Weighted clusters for the spin-1/2 XY model in a field on the triangle-decorated lonsdaleite lattice, J = (1, 1, 1, 1), Δ = 0, h = 0.3

Spins 1/2 sit on the infinite lonsdaleite lattice with an extra site joined to both ends of every bond. Its 3D cell has twelve sites (A1 to A4, B1 to B6, C1, C2), and A4(−1,0,0) is A4 shifted by (−1,0,0) cells. Each cell's 24 bonds form four symmetry classes:
class 1, J₁ = 1: A1–A4, A1–A4(−1,0,0), A1–A4(0,1,0), A2–A3, A2–A3(−1,0,0), A2–A3(0,1,0) (original bonds, making sheets)
class 2, J₂ = 1: A1–B1, A1–B2, A1–B5, A2–B3, A2–B4, A2–B6, A3–B3, A3–B4(0,−1,0), A3–B6(1,0,0), A4–B1(0,−1,0), A4–B2, A4–B5(1,0,0) (making sheets)
class 3, J₃ = 1: A1–A2, A3–A4(0,0,1) (original bonds, making dimers)
class 4, J₄ = 1: A1–C1, A2–C1, A3–C2, A4–C2(0,0,−1) (making three-site paths)
H = Σ J (SˣᵢSˣⱼ + SʸᵢSʸⱼ + Δ SᶻᵢSᶻⱼ) − h Σ Sᶻᵢ counts each bond once, with Δ = 0, h = 0.3 and ħ = 1. Bound the ground-state energy per site, e.

Bounds are rounded outwards (lower ones down, upper ones up), and the levels in the term-by-term sum down. Gaps and percentages come from the printed numbers.

Let t₁, t₂, t₃, t₄ be the means of ⟨SˣSˣ + SʸSʸ⟩ over each class, z₁, z₂, z₃, z₄ those of ⟨SᶻSᶻ⟩ over each class and m(A), m(B), m(C) those of ⟨Sᶻ⟩ over each letter's sites. Then e = 0.5 t₁ + t₂ + (1/6)t₃ + (1/3)t₄ − 0.1 m(A) − 0.15 m(B) − 0.05 m(C). Let each bond take the field 0.0375 |J| from an A site, 0.15 |J| from a B site and 0.15 |J| from a C site. One bond splits by its total Sᶻ, with levels −0.5, 0.5, −0.0375, 0.0375 in classes 1 and 3; ±√(0.5² + 0.05625²), −0.09375, 0.09375 in classes 2 and 4. Term by term, e ≥ −(2/3) × 0.5 − (4/3) × 0.5032 > −1.0043.

Any state bounds e from above. These repeat a unit along the given cell vectors, perhaps with commuting or disjoint gates on top, so that interval arithmetic can evaluate them on the infinite lattice.
optimized unit | repeated by | e ≤
twelve unentangled spins | (1,0,0) (0,1,0) (0,0,1) | −0.2837
twelve spins with 24 commuting gates exp(−iθSᶻSᶻ), one a bond, in local axes | (1,0,0) (0,1,0) (0,0,1) | −0.3077
two 12-site clusters | (1,0,0) (0,1,0) (0,0,2) | −0.3094
one 12-site cluster joined by three 4-site gates | (1,0,0) (0,1,0) (0,0,1) | −0.3291

For Anderson's cluster bound, spread one cell's total couplings, 6 for t₁, 12 for t₂, 2 for t₃, 4 for t₄, 0 for z₁, 0 for z₂, 0 for z₃, 0 for z₄, −1.2 for m(A), −1.8 for m(B) and −0.6 for m(C), over the matching terms in a cluster, to make an operator W. Averaged over its symmetry copies, ⟨W⟩ = 12e in the ground state, so e ≥ λ/12 for its lowest eigenvalue λ. The weights can be tuned, and other terms added with weights that cancel over equivalent places, since neither changes that average. These are five of 38 clusters tried with tuned weights, each the best trade-off of bound and simplicity in its size range, except IV, picked as a weaker contrast:
I, a class-4 bond with five of its seven neighbours: A1, C1, A2, B1, B5, A4(−1,0,0), A4(0,1,0)
II, A1 with its eight neighbours: A1, C1, A2, B1, B2, B5, A4, A4(−1,0,0), A4(0,1,0)
III, A1 with its eight neighbours and three further sites: A1, C1, A2, B1, B2, B5, A4, A4(−1,0,0), A4(0,1,0), A3, A3(−1,0,0), A3(0,1,0)
IV, a class-4 bond with four of its seven neighbours and six further sites: A1, C1, A2, A4, A4(−1,0,0), A4(0,1,0), B3, B4, B6, C2(0,0,−1), C2(−1,0,−1), C2(0,1,−1)
V, A1 with its eight neighbours and four further sites: A1, B2, A4, C1, A2, B1, B5, A4(−1,0,0), A4(0,1,0), C2(0,0,−1), A3(0,0,−1), B3, A3

The table has certified lower bounds on e, with the number of free weights in brackets. The gap is from a row's best bound to the best trial state's energy, relative to that energy's magnitude, 0.3291.
cluster | sites | bonds by class | equal weights | tuned weights | added pair terms | added three-site terms | gap | seconds
I | 7 | 2+4+1+2 | −0.3834 | −0.3659 (6) | none free | −0.3658 (8) | 11% | 0.6
II | 9 | 3+6+1+2 | −0.3737 | −0.3541 (6) | none free | −0.3541 (8) | 7.6% | 1
III | 12 | 6+6+1+2 | −0.4570 | −0.3534 (9) | −0.3512 (15) | −0.3499 (57) | 6.3% | 17
IV | 12 | 3+3+1+5 | −0.5947 | −0.5639 (7) | −0.5627 (9) | −0.5608 (18) | 70% | 6
V | 13 | 4+8+2+4 | −0.3723 | −0.3518 (30) | −0.3492 (68) | not run | 6.1% | 26
On V, tuned weights close 47% of the gap from −0.3723 and added pair terms 6.0%. The 9 sites of II beat the 12 of IV by 0.2067.

Number the sites of II from 1 to 9. Each row's terms share its weight evenly.
for | terms | equal weight | mean in a ground state of that W | tuned weight
t₁ | 1–7, 1–8, 1–9 | 6 | −0.191 | 6
t₂ | 1–4, 1–5, 1–6 | 6 | 0.046 | 6.74
t₂ | 4–9, 5–7, 6–8 | 6 | −0.346 | 5.26
t₃ | 1–3 | 2 | −0.191 | 2
t₄ | 1–2 | 2 | 0.046 | 2.25
t₄ | 2–3 | 2 | −0.346 | 1.75
z₁ | 1–7, 1–8, 1–9 | 0 | −0.080 | 0
z₂ | 1–4, 1–5, 1–6 | 0 | 0.021 | 0.36
z₂ | 4–9, 5–7, 6–8 | 0 | −0.185 | −0.36
z₃ | 1–3 | 0 | −0.080 | 0
z₄ | 1–2 | 0 | 0.021 | 0.12
z₄ | 2–3 | 0 | −0.185 | −0.12
m(A) | 1 | −0.24 | 0.025 | −0.74
m(A) | 3 | −0.24 | −0.183 | −0.11
m(A) | 7, 8, 9 | −0.72 | −0.183 | −0.35
m(B) | 4, 5, 6 | −1.8 | 0.302 | −1.8
m(C) | 2 | −0.6 | 0.302 | −0.6
Equal weights let t₂ be −0.346 on 4–9 but 0.046 on the equivalent 1–4. Tuning gives these two terms the weights 1.8 and 2.2, and both means become −0.102 in a mixture of the tuned W's lowest states. For total Sᶻ = −3/2, −1/2, 1/2, 3/2, 5/2, W's lowest levels are −3.4006, −4.0624, −4.2489, −4.2482, −4.1428, and no other sector goes below the least of them. With these rounded weights, interval Cholesky factorization proves W ≥ −4.2489, so e ≥ −0.3541.

The best lower bound is the table's entry for V with added pair terms, whose certificate isn't printed. So −0.3492 ≤ e ≤ −0.3291, which is 0.0454 to 0.0655 below the unentangled state's −0.2837.
uncertified mean | optimum of cluster V | best trial state | difference × coefficient in e
t₁ | −0.1834 | −0.1117 | 0.0359
t₂ | −0.1165 | −0.1361 | −0.0196
t₃ | −0.1359 | −0.1200 | 0.0027
t₄ | −0.1372 | −0.1346 | 0.0009
z₁ | −0.0376 | −0.0124 | 0.0000
z₂ | −0.0444 | −0.0424 | 0.0000
z₃ | −0.0256 | −0.0148 | 0.0000
z₄ | −0.0512 | −0.0437 | 0.0000
m(A) | −0.0565 | −0.0427 | −0.0014
m(B) | 0.3977 | 0.3831 | 0.0022
m(C) | 0.3730 | 0.3835 | −0.0005
The last column adds up to 0.0202, which differs from cluster V's gap of 0.0201 owing to rounding.

Retuning cluster III, without added terms, at other values of h gives these bounds, beside some of its uncertified means:
h | e ≥ | m(A) | m(B) | m(C)
0.1 | −0.3103 | −0.08 | 0.29 | 0.29
0.5 | −0.4083 | 0.002 | 0.45 | 0.44
0.7 | −0.4713 | 0.06 | 0.47 | 0.46
1.1 | −0.6142 | 0.16 | 0.49 | 0.48
Used as a trial state at another h, the original ground state has energy e + (−(1/3)m(A) − 0.5 m(B) − (1/6)m(C))(h − 0.3), which can't be below that row's bound. Since e ≤ −0.3291, h = 0.7 gives (1/3)m(A) + 0.5 m(B) + (1/6)m(C) ≤ (−0.4713 + 0.3291)/(−0.4) ≤ 0.356 and h = 0.1 gives (1/3)m(A) + 0.5 m(B) + (1/6)m(C) ≥ (−0.3103 + 0.3291)/0.2 ≥ 0.094.